# Bounds from the two-particle reduced Hamiltonian: one B–N π bond and one N–H σ bond of iminoborane with its B–N bond stretched to 2.15 Å

Iminoborane (BH₂N, SMILES B=N), with its B–N bond stretched from 1.24 to 2.15 Å. Bond lengths in Å: N–H4 0.99. We keep 4 electrons in 4 localized RHF/6-31G* orbitals, and freeze the other 10. Filled in the mean field: 1 = σ(N–H4), 2 = π(B–N). Empty: 3 = π*(B–N), 4 = σ*(N–H4).

H = Σ h_pq E_pq + ½ Σ (pq|rs) (E_pq E_rs − δ_qr E_ps), where E_pq = a†_p↑ a_q↑ + a†_p↓ a_q↓. It is defined by these rounded integrals, in units of 10 millihartree, with h_pq = h_qp and (pq|rs) = (qp|rs) = (rs|pq). Any others are zero.
h11 = −254, h22 = −173, h33 = −111, h44 = −124, h14 = −22, h23 = 39
(11|11) = 63, (11|22) = 52, (11|33) = 31, (11|44) = 57, (22|22) = 50, (22|33) = 33, (22|44) = 43, (33|33) = 42, (33|44) = 25, (44|44) = 67
(12|12) = 9, (13|13) = 2, (14|14) = 9, (23|23) = 10, (24|24) = 2, (34|34) = 1
(11|14) = 9, (11|23) = −15, (22|14) = 8, (22|23) = −12, (33|14) = 3, (33|23) = 4, (44|14) = 3, (44|23) = −13
(12|13) = −4, (12|24) = 3, (12|34) = −2, (13|24) = −2, (13|34) = 1, (14|23) = −4, (24|34) = −1

Proved bounds are rounded outwards, and the gaps between them come from the printed numbers. Means, estimates and other approximate numbers below are rounded one at a time, so a list of them can miss its exact total in the last digit, and one that shows as zero may just be small. The bounds and gains that are used to compare choices come from unrounded coefficients, so a proof with rounded ones can differ from them. Choices that are combined are tuned again together, so their gains do not simply add.

The aim is to bound the lowest energy E of 4 electrons from below, with a proof that diagonalizes only a two-particle matrix.

## A trial state

H is small enough to diagonalize numerically, so we use the ground state and its energy to choose a short trial state, allowing up to nine configurations and 36 determinants in all. For an upper bound, mix these configurations, where |2↑↓0⟩ means a†_1↑ a†_1↓ a†_2↑ a†_3↓ acting on the vacuum, and so on:
φ1 = |2200⟩
φ2 = |2020⟩
φ3 = |2↑↓0⟩ − |2↓↑0⟩
φ4 = |↑↓↑↓⟩ − |↑↓↓↑⟩ − |↓↑↑↓⟩ + |↓↑↓↑⟩
φ5 = |0202⟩
The determinant |2200⟩ has the energy −2·254 − 2·173 + 63 + 50 + 4·52 − 2·9 = −551. By the Slater–Condon rules, the lower triangle of ⟨φi|H + 551|φj⟩ is
φ1: 0
φ2: 10, 46
φ3: 2, 34, 40
φ4: 12, 0, 14, 514
φ5: 9, 0, 0, 0, 242
Take ψ = 50 φ1 − 17 φ2 + 11 φ3 − φ4 − 2 φ5. Then ⟨ψ|H + 551|ψ⟩ = −11208 and ⟨ψ|ψ⟩ = 3039, so E ≤ −551 − 11208/3039 ≤ −554.68.

## Putting every pair in the lowest pair state

Each of N particles belongs to N − 1 pairs, so H is the sum over all pairs of M/(N − 1), where M = h(1) + h(2) + (N − 1) v(1, 2) is Coleman's reduced Hamiltonian for two particles, and v is the repulsion. If M's lowest eigenvalue is m, then M − m is a sum of projectors on pair states, each of which contributes the square of an operator that removes a pair. There are N(N − 1)/2 pairs, so E ≥ N m/2.

Write s12 for the singlet pair state of orbitals 1 and 2, t12 for their triplets, and so on. The diagonal of M is 2 h_pp + (N − 1)(pp|pp) for s_pp, and h_pp + h_qq + (N − 1)((pp|qq) ± (pq|pq)) for s_pq and t_pq. All eigenvalues below include the off-diagonal elements too, and were bounded in exact arithmetic.

With N = 4 electrons, the diagonal is
s11 −319, s12 −244, s13 −266, s14 −180, s22 −196, s23 −155, s24 −162, s33 −96, s34 −157, s44 −47
t12 −298, t13 −278, t14 −234, t23 −215, t24 −174, t34 −163
Its lowest singlet and triplet eigenvalues are at least −328.99 and −299.9, so E ≥ −2·328.99 = −657.98.

The same can be done with the 4 holes. The completely filled state has the energy −204. Holes repel each other as electrons do, and their one-particle matrix is minus the Fock matrix of that state, h′_pq = −h_pq − Σ_r (2 (pq|rr) − (pr|rq)):
h′11 = −69, h′22 = −112, h′33 = −96, h′44 = −181, h′14 = −8, h′23 = 20

With N = 4 holes, the diagonal is
s11 51, s12 2, s13 −66, s14 −52, s22 −74, s23 −79, s24 −158, s33 −66, s34 −199, s44 −161
t12 −52, t13 −78, t14 −106, t23 −139, t24 −170, t34 −205
Its lowest singlet and triplet eigenvalues are at least −208.94 and −211.41, so E ≥ −204 − 2·211.41 = −626.82.

Holes do better, so go on with holes. The bound is still about 72.1 below the upper bound.

## Limits on how the pairs can be distributed

From now on let s12 and t12 also stand for the mean numbers of hole pairs in those states, and n1 for the mean number of holes in orbital 1. Counting pairs gives 3 n1 = 2 s11 + Σ_q (s1q + t1q), over q ≠ 1. The bound lets all 6 pairs sit in one state, which fermions can't do. None of these quantities can be negative:
- 3 − Σ s, summed over all singlet states, which is half the excess of the total spin squared over its least value.
- 1 − n_p + s_pp, 2 − n_p − n_q + 2 s_pq and 6 − 3 n_p − 3 n_q + 2 t_pq, from squaring the operators that add a pair of holes (the D condition).
- n_p − 2 s_pp, n_p + s_pq − t_pq and 3 n_p − 3 s_pq − t_pq, from squaring the operators that flip a spin in p, or move a particle from p to q without or with a spin matrix (the G condition).
Subtracting any positive multiples of them from H only lowers it, and changes only the diagonal of M and a constant. Subtracting x s_pq or x t_pq lowers that element by 3x, and subtracting x n_p lowers each element by x for each of its particles in p.

Optimizing all 45 quantities together shows that they could raise the bound to about −584.25 (computed, not proved), and we look for a short proof that comes close to that. We add a few quantities at a time, and stop when the rest would close little of the gap to the upper bound.

## Round 1

The bound so far would be reached by about these numbers of pairs, after sharing out any under 0.1 among the rest:
t24 = 0.78, t34 = 5.22
They imply n ≈ (0.00, 0.26, 1.74, 2.00), against (0.00, 0.27, 1.73, 2.00) in ψ. By itself a quantity can help only if it is negative for these numbers, and it can be used most heavily if it is nearly zero in ψ. Each table has a selection of the quantities not yet subtracted. Of those that are clearly negative, it has up to seven that are most negative compared with their effect on M, and any with Σ s. Of those that are clearly positive, it has the one that is smallest in ψ. The last column is what each quantity would add alone, with the best multiples (computed, not proved).

| quantity | for these numbers | in ψ | gain |
| --- | --- | --- | --- |
| 3 − Σ s | 3.00 | 0.00 | 0.0 |
| 1 − n3 + s33 | −0.74 | 0.10 | 15.4 |
| 1 − n4 + s44 | −1.00 | 0.00 | 23.5 |
| 2 − n2 − n4 + 2 s24 | −0.26 | 0.00 | 0.6 |
| n2 + s24 − t24 | −0.52 | 0.00 | 1.2 |
| 2 − n3 − n4 + 2 s34 | −1.74 | 0.00 | 0.8 |
| n3 + s34 − t34 | −3.48 | 0.01 | 1.7 |
| n4 + s34 − t34 | −3.22 | 0.27 | 1.5 |

Optimizing these together, and leaving out those that add little, leads us to subtract
23.4(1 − n3 + s33) + 14.3(1 − n4 + s44)

This leaves the constant 37.7 to pay, and the diagonal of M becomes
s11 51, s12 2, s13 −42.6, s14 −37.7, s22 −74, s23 −55.6, s24 −143.7, s33 −89.4, s34 −161.3, s44 −175.3
t12 −52, t13 −54.6, t14 −91.7, t23 −115.6, t24 −155.7, t34 −167.3
Its lowest singlet and triplet eigenvalues are at least −178.7 and −178.75, so E ≥ −204 − 2·178.75 − 37.7 = −599.2.

## Round 2

The bound so far would be reached by about these numbers of pairs, after sharing out any under 0.1 among the rest:
s44 = 1.49, t24 = 1.5, t34 = 3.01
They imply n ≈ (0.00, 0.50, 1.00, 2.50).

| quantity | for these numbers | in ψ | gain |
| --- | --- | --- | --- |
| 3 − Σ s | 1.51 | 0.00 | 0.0 |
| 2 − n1 − n4 + 2 s14 | −0.50 | 0.00 | 11.5 |
| 6 − 3 n1 − 3 n4 + 2 t14 | −1.49 | 0.00 | 12.4 |
| 2 − n2 − n4 + 2 s24 | −1.00 | 0.00 | 1.0 |
| n2 + s24 − t24 | −1.00 | 0.00 | 1.0 |
| 2 − n3 − n4 + 2 s34 | −1.50 | 0.00 | 0.8 |
| n3 + s34 − t34 | −2.01 | 0.01 | 1.0 |
| n4 + s34 − t34 | −0.51 | 0.27 | 0.3 |

Optimizing these together with the ones subtracted earlier, and leaving out those that add little, leads us to subtract, in all,
12.3(1 − n3 + s33) + 32.1(1 − n4 + s44) + 9.2(6 − 3 n1 − 3 n4 + 2 t14) + 1.5(2 − n2 − n4 + 2 s24)

This leaves the constant 102.6 to pay, and the diagonal of M becomes
s11 106.2, s12 31.1, s13 −26.1, s14 36.8, s22 −71, s23 −65.2, s24 −104.3, s33 −78.3, s34 −125.5, s44 −134.9
t12 −22.9, t13 −38.1, t14 −72.4, t23 −125.2, t24 −107.3, t34 −131.5
Its lowest singlet and triplet eigenvalues are at least −139.76 and −139.73, so E ≥ −204 − 2·139.76 − 102.6 = −586.12.

## Where the slack is

As we saw, all the quantities together give about −584.25. They only change the diagonal of M. The full D, Q and G conditions, whose squares also mix different orbitals, would give about −554.97 with the same limit on the spin (both computed, not proved).

The lower bound is at most 31.44 below the upper bound. Evaluating each nonnegative part in ψ shows where that slack lies.

| part | slack |
| --- | --- |
| 12.3(1 − n3 + s33) | 1.17 |
| 32.1(1 − n4 + s44) | 0.04 |
| 9.2(6 − 3 n1 − 3 n4 + 2 t14) | 0.02 |
| 1.5(2 − n2 − n4 + 2 s24) | 0.00 |
| the pairs above the lowest eigenvalue of M | 30.20 |
| rounding of the total and of the rows above | 0.01 |

## Result

So −586.12 ≤ E ≤ −554.68 is proved for this Hamiltonian. The window is 31.44 wide (about 314 millihartree). Diagonalizing in floating point gives E ≈ −554.86, which isn't part of the proof.

# The same method for 4 electrons in 4 orbitals of iminoborane with its B–N bond stretched to 2.60 Å

Iminoborane (BH₂N, SMILES B=N), with its B–N bond stretched from 1.24 to 2.60 Å. Bond lengths in Å: N–H4 0.99. We keep 4 electrons in 4 localized RHF/6-31G* orbitals, and freeze the other 10. Filled in the mean field: 1 = σ(N–H4), 2 = p(N). Empty: 3 = p(B), 4 = σ*(N–H4).

H = Σ h_pq E_pq + ½ Σ (pq|rs) (E_pq E_rs − δ_qr E_ps), where E_pq = a†_p↑ a_q↑ + a†_p↓ a_q↓. It is defined by these rounded integrals, in units of 10 millihartree, with h_pq = h_qp and (pq|rs) = (qp|rs) = (rs|pq). Any others are zero.
h11 = −268, h22 = −197, h33 = −74, h44 = −142, h14 = −26, h23 = 21
(11|11) = 69, (11|22) = 59, (11|33) = 19, (11|44) = 58, (22|22) = 61, (22|33) = 21, (22|44) = 45, (33|33) = 47, (33|44) = 17, (44|44) = 64
(12|12) = 10, (14|14) = 12, (23|23) = 2, (24|24) = 3
(11|14) = 8, (11|23) = −8, (22|14) = 12, (22|23) = −8, (33|14) = 2, (33|23) = 4, (44|14) = −4, (44|23) = −5
(12|13) = −2, (12|24) = 5, (12|34) = −1, (13|24) = −1, (14|23) = −2, (24|34) = −1

The aim is to bound the lowest energy E of 4 electrons from below, with a proof that diagonalizes only a two-particle matrix.

## A trial state

H is small enough to diagonalize numerically, so we use the ground state and its energy to choose a short trial state, allowing up to nine configurations and 36 determinants in all. For an upper bound, mix these configurations, where |2↑↓0⟩ means a†_1↑ a†_1↓ a†_2↑ a†_3↓ acting on the vacuum, and so on:
φ1 = |2200⟩
φ2 = |0202⟩
φ3 = |2↑↓0⟩ − |2↓↑0⟩
φ4 = |↑↑↓↓⟩ − 2|↑↓↑↓⟩ + |↑↓↓↑⟩ + |↓↑↑↓⟩ − 2|↓↑↓↑⟩ + |↓↓↑↑⟩
φ5 = |2020⟩
The determinant |2200⟩ has the energy −2·268 − 2·197 + 69 + 61 + 4·59 − 2·10 = −584. By the Slater–Condon rules, the lower triangle of ⟨φi|H + 584|φj⟩ is
φ1: 0
φ2: 12, 205
φ3: −2, 0, 30
φ4: −12, −6, −54, 1572
φ5: 2, 0, 22, −6, 92
Take ψ = 100 φ1 − 6 φ2 + 11 φ3 + φ4 − 5 φ5. Then ⟨ψ|H + 584|ψ⟩ = −11794 and ⟨ψ|ψ⟩ = 10315, so E ≤ −584 − 11794/10315 ≤ −585.14.

## Putting every pair in the lowest pair state

All eigenvalues below include the off-diagonal elements too, and were bounded in exact arithmetic.

With N = 4 electrons, the diagonal is
s11 −329, s12 −258, s13 −285, s14 −200, s22 −211, s23 −202, s24 −195, s33 −7, s34 −165, s44 −92
t12 −318, t13 −285, t14 −272, t23 −214, t24 −213, t34 −165
Its lowest singlet and triplet eigenvalues are at least −340.92 and −318.49, so E ≥ −2·340.92 = −681.84.

The same can be done with the 4 holes. The completely filled state has the energy −299. Holes repel each other as electrons do, and their one-particle matrix is minus the Fock matrix of that state, h′_pq = −h_pq − Σ_r (2 (pq|rr) − (pr|rq)):
h′11 = −51, h′22 = −99, h′33 = −85, h′44 = −147, h′14 = −1, h′23 = 6

With N = 4 holes, the diagonal is
s11 105, s12 57, s13 −79, s14 12, s22 −15, s23 −115, s24 −102, s33 −29, s34 −181, s44 −102
t12 −3, t13 −79, t14 −60, t23 −127, t24 −120, t34 −181
Its lowest singlet and triplet eigenvalues are at least −182.92 and −181.81, so E ≥ −299 − 2·182.92 = −664.84.

Holes do better, so go on with holes. The bound is still about 79.7 below the upper bound.

## Limits on how the pairs can be distributed

From now on let s12 and t12 also stand for the mean numbers of hole pairs in those states, and n1 for the mean number of holes in orbital 1. Counting pairs gives 3 n1 = 2 s11 + Σ_q (s1q + t1q), over q ≠ 1. None of these quantities can be negative:
- 3 − Σ s, summed over all singlet states, which is half the excess of the total spin squared over its least value.
- 1 − n_p + s_pp, 2 − n_p − n_q + 2 s_pq and 6 − 3 n_p − 3 n_q + 2 t_pq, from squaring the operators that add a pair of holes (the D condition).
- n_p − 2 s_pp, n_p + s_pq − t_pq and 3 n_p − 3 s_pq − t_pq, from squaring the operators that flip a spin in p, or move a particle from p to q without or with a spin matrix (the G condition).
Subtracting x s_pq or x t_pq lowers that element by 3x, and subtracting x n_p lowers each element by x for each of its particles in p.

Optimizing all 45 quantities together shows that they could raise the bound to about −600.35 (computed, not proved), and we look for a short proof that comes close to that.

## Round 1

The bound so far would be reached by about these numbers of pairs, after sharing out any under 0.1 among the rest:
s24 = 0.12, s34 = 5.88
They imply n ≈ (0.00, 0.04, 1.96, 2.00), against (0.01, 0.03, 1.97, 1.99) in ψ. The last column is what each quantity would add alone, with the best multiples (computed, not proved).

| quantity | for these numbers | in ψ | gain |
| --- | --- | --- | --- |
| 3 − Σ s | −3.00 | 0.00 | 1.1 |
| 1 − n3 + s33 | −0.96 | 0.00 | 49.4 |
| 1 − n4 + s44 | −1.00 | 0.00 | 36.1 |
| n2 + s24 − t24 | 0.16 | 0.00 | 0.0 |
| 3 n2 − 3 s24 − t24 | −0.24 | 0.00 | 1.6 |
| 6 − 3 n3 − 3 n4 + 2 t34 | −5.88 | 0.00 | 1.1 |
| 3 n3 − 3 s34 − t34 | −11.76 | 0.02 | 2.2 |
| 3 n4 − 3 s34 − t34 | −11.64 | 0.09 | 2.2 |

Optimizing these together, and leaving out those that add little, leads us to subtract
62.5(1 − n3 + s33) + 4.7(1 − n4 + s44) + 4.4(n2 + s24 − t24) + 6(3 n2 − 3 s24 − t24)

This leaves the constant 67.2 to pay, and the diagonal of M becomes
s11 105, s12 34.6, s13 −16.5, s14 16.7, s22 −59.8, s23 −74.9, s24 −78.9, s33 −91.5, s34 −113.8, s44 −106.7
t12 −25.4, t13 −16.5, t14 −55.3, t23 −86.9, t24 −106.5, t34 −113.8
Its lowest singlet and triplet eigenvalues are at least −118.04 and −118.05, so E ≥ −299 − 2·118.05 − 67.2 = −602.3.

## Where the slack is

As we saw, all the quantities together give about −600.35. They only change the diagonal of M. The full D, Q and G conditions, whose squares also mix different orbitals, would give about −585.30 with the same limit on the spin (both computed, not proved).

The lower bound is at most 17.16 below the upper bound.

| part | slack |
| --- | --- |
| 62.5(1 − n3 + s33) | 0.15 |
| 4.7(1 − n4 + s44) | 0.02 |
| 4.4(n2 + s24 − t24) | 0.00 |
| 6(3 n2 − 3 s24 − t24) | 0.01 |
| the pairs above the lowest eigenvalue of M | 16.97 |
| rounding of the total and of the rows above | 0.01 |

## Result

So −602.30 ≤ E ≤ −585.14 is proved for this Hamiltonian. The window is 17.16 wide (about 172 millihartree). Diagonalizing in floating point gives E ≈ −585.25, which isn't part of the proof.

# The same method for 4 electrons in 4 orbitals of iminoborane with its B–N bond stretched to 3.15 Å

Iminoborane (BH₂N, SMILES B=N), with its B–N bond stretched from 1.24 to 3.15 Å. Bond lengths in Å: N–H4 0.99. We keep 4 electrons in 4 localized RHF/6-31G* orbitals, and freeze the other 10. Filled in the mean field: 1 = σ(N–H4), 2 = p(N). Empty: 3 = p(B), 4 = σ*(N–H4).

H = Σ h_pq E_pq + ½ Σ (pq|rs) (E_pq E_rs − δ_qr E_ps), where E_pq = a†_p↑ a_q↑ + a†_p↓ a_q↓. It is defined by these rounded integrals, in units of 10 millihartree, with h_pq = h_qp and (pq|rs) = (qp|rs) = (rs|pq). Any others are zero.
h11 = −276, h22 = −209, h33 = −55, h44 = −149, h14 = −26, h23 = 6
(11|11) = 69, (11|22) = 61, (11|33) = 15, (11|44) = 58, (22|22) = 65, (22|33) = 16, (22|44) = 46, (33|33) = 48, (33|44) = 13, (44|44) = 66
(12|12) = 11, (14|14) = 12, (24|24) = 3
(11|14) = 7, (11|23) = −2, (22|14) = 12, (22|23) = −2, (33|14) = 1, (33|23) = 1, (44|14) = −5, (44|23) = −1
(12|24) = 5, (14|23) = −1

The aim is to bound the lowest energy E of 4 electrons from below, with a proof that diagonalizes only a two-particle matrix.

## A trial state

H is small enough to diagonalize numerically, so we use the ground state and its energy to choose a short trial state, allowing up to nine configurations and 36 determinants in all. For an upper bound, mix these configurations, where |2200⟩ means a†_1↑ a†_1↓ a†_2↑ a†_2↓ acting on the vacuum, and so on:
φ1 = |2200⟩
φ2 = |0202⟩
The determinant |2200⟩ has the energy −2·276 − 2·209 + 69 + 65 + 4·61 − 2·11 = −614. By the Slater–Condon rules, the lower triangle of ⟨φi|H + 614|φj⟩ is
φ1: 0
φ2: 12, 207
Take ψ = 20 φ1 − φ2. Then ⟨ψ|H + 614|ψ⟩ = −273 and ⟨ψ|ψ⟩ = 401, so E ≤ −614 − 273/401 ≤ −614.68.

## Putting every pair in the lowest pair state

All eigenvalues below include the off-diagonal elements too, and were bounded in exact arithmetic.

With N = 4 electrons, the diagonal is
s11 −345, s12 −269, s13 −286, s14 −215, s22 −223, s23 −216, s24 −211, s33 34, s34 −165, s44 −100
t12 −335, t13 −286, t14 −287, t23 −216, t24 −229, t34 −165
Its lowest singlet and triplet eigenvalues are at least −357.69 and −335.29, so E ≥ −2·357.69 = −715.38.

The same can be done with the 4 holes. The completely filled state has the energy −346. Holes repel each other as electrons do, and their one-particle matrix is minus the Fock matrix of that state, h′_pq = −h_pq − Σ_r (2 (pq|rr) − (pr|rq)):
h′11 = −38, h′22 = −88, h′33 = −81, h′44 = −136, h′14 = 3, h′23 = 1

With N = 4 holes, the diagonal is
s11 131, s12 90, s13 −74, s14 36, s22 19, s23 −121, s24 −77, s33 −18, s34 −178, s44 −74
t12 24, t13 −74, t14 −36, t23 −121, t24 −95, t34 −178
Its lowest singlet and triplet eigenvalues are at least −178.4 and −178.41, so E ≥ −346 − 2·178.41 = −702.82.

Holes do better, so go on with holes. The bound is still about 88.1 below the upper bound.

## Limits on how the pairs can be distributed

From now on let s12 and t12 also stand for the mean numbers of hole pairs in those states, and n1 for the mean number of holes in orbital 1. Counting pairs gives 3 n1 = 2 s11 + Σ_q (s1q + t1q), over q ≠ 1. None of these quantities can be negative:
- 3 − Σ s, summed over all singlet states, which is half the excess of the total spin squared over its least value.
- 1 − n_p + s_pp, 2 − n_p − n_q + 2 s_pq and 6 − 3 n_p − 3 n_q + 2 t_pq, from squaring the operators that add a pair of holes (the D condition).
- n_p − 2 s_pp, n_p + s_pq − t_pq and 3 n_p − 3 s_pq − t_pq, from squaring the operators that flip a spin in p, or move a particle from p to q without or with a spin matrix (the G condition).
Subtracting x s_pq or x t_pq lowers that element by 3x, and subtracting x n_p lowers each element by x for each of its particles in p.

Optimizing all 45 quantities together shows that they could raise the bound to about −618.02 (computed, not proved), and we look for a short proof that comes close to that.

## Round 1

The bound so far would be reached by about these numbers of pairs, after sharing out any under 0.1 among the rest:
t34 = 6
They imply n ≈ (0.00, 0.00, 2.00, 2.00), against (0.00, 0.00, 2.00, 2.00) in ψ. The last column is what each quantity would add alone, with the best multiples (computed, not proved).

| quantity | for these numbers | in ψ | gain |
| --- | --- | --- | --- |
| 3 − Σ s | 3.00 | 0.00 | 0.0 |
| 1 − n3 + s33 | −1.00 | 0.00 | 76.2 |
| 1 − n4 + s44 | −1.00 | 0.00 | 48.0 |
| 2 − n3 − n4 + 2 s34 | −2.00 | 0.00 | 0.0 |
| n3 + s34 − t34 | −4.00 | 0.00 | 0.0 |
| n4 + s34 − t34 | −4.00 | 0.00 | 0.0 |

Optimizing these together, and leaving out those that add little, leads us to subtract
75.1(1 − n3 + s33) + 9.9(1 − n4 + s44)

This leaves the constant 85 to pay, and the diagonal of M becomes
s11 131, s12 90, s13 1.1, s14 45.9, s22 19, s23 −45.9, s24 −67.1, s33 −93.1, s34 −93, s44 −83.9
t12 24, t13 1.1, t14 −26.1, t23 −45.9, t24 −85.1, t34 −93
Its lowest singlet and triplet eigenvalues are at least −93.84 and −93.86, so E ≥ −346 − 2·93.86 − 85 = −618.72.

## Round 2

The bound so far would be reached by about these numbers of pairs, after sharing out any under 0.1 among the rest:
s33 = 0.71, s44 = 1.14, t24 = 0.41, t34 = 3.74
They imply n ≈ (0.00, 0.14, 1.72, 2.14).

| quantity | for these numbers | in ψ | gain |
| --- | --- | --- | --- |
| 3 − Σ s | 1.15 | 0.00 | 0.0 |
| 2 − n1 − n4 + 2 s14 | −0.14 | 0.00 | 0.1 |
| 6 − 3 n1 − 3 n4 + 2 t14 | −0.43 | 0.00 | 0.4 |
| 2 − n2 − n4 + 2 s24 | −0.28 | 0.00 | 0.2 |
| n2 + s24 − t24 | −0.27 | 0.00 | 0.2 |
| 2 − n3 − n4 + 2 s34 | −1.86 | 0.00 | 0.1 |
| n3 + s34 − t34 | −2.02 | 0.00 | 0.1 |
| n4 + s34 − t34 | −1.60 | 0.00 | 0.1 |

Optimizing these together with the ones subtracted earlier, and leaving out those that add little, leads us to subtract, in all,
11.7(3 − Σ s) + 74.6(1 − n3 + s33) + 34(1 − n4 + s44) + 3.9(6 − 3 n1 − 3 n4 + 2 t14) + 5.8(n2 + s24 − t24) + 5.9(2 − n3 − n4 + 2 s34)

This leaves the constant 178.9 to pay, and the diagonal of M becomes
s11 189.5, s12 131, s13 53.3, s14 134.4, s22 42.5, s23 −11.2, s24 −13.5, s33 −45.7, s34 −46.2, s44 −37.7
t12 29.9, t13 18.2, t14 3.9, t23 −46.3, t24 −31.8, t34 −45.9
Its lowest singlet and triplet eigenvalues are at least −46.67 and −46.66, so E ≥ −346 − 2·46.67 − 178.9 = −618.24.

## Where the slack is

As we saw, all the quantities together give about −618.02. They only change the diagonal of M. The full D, Q and G conditions, whose squares also mix different orbitals, would give about −614.79 with the same limit on the spin (both computed, not proved).

The lower bound is at most 3.56 below the upper bound.

| part | slack |
| --- | --- |
| 11.7(3 − Σ s) | 0.00 |
| 74.6(1 − n3 + s33) | 0.00 |
| 34(1 − n4 + s44) | 0.08 |
| 3.9(6 − 3 n1 − 3 n4 + 2 t14) | 0.00 |
| 5.8(n2 + s24 − t24) | 0.00 |
| 5.9(2 − n3 − n4 + 2 s34) | 0.00 |
| the pairs above the lowest eigenvalue of M | 3.47 |
| rounding of the total and of the rows above | 0.01 |

## Result

So −618.24 ≤ E ≤ −614.68 is proved for this Hamiltonian. The window is 3.56 wide (about 36 millihartree). Diagonalizing in floating point gives E ≈ −614.78, which isn't part of the proof.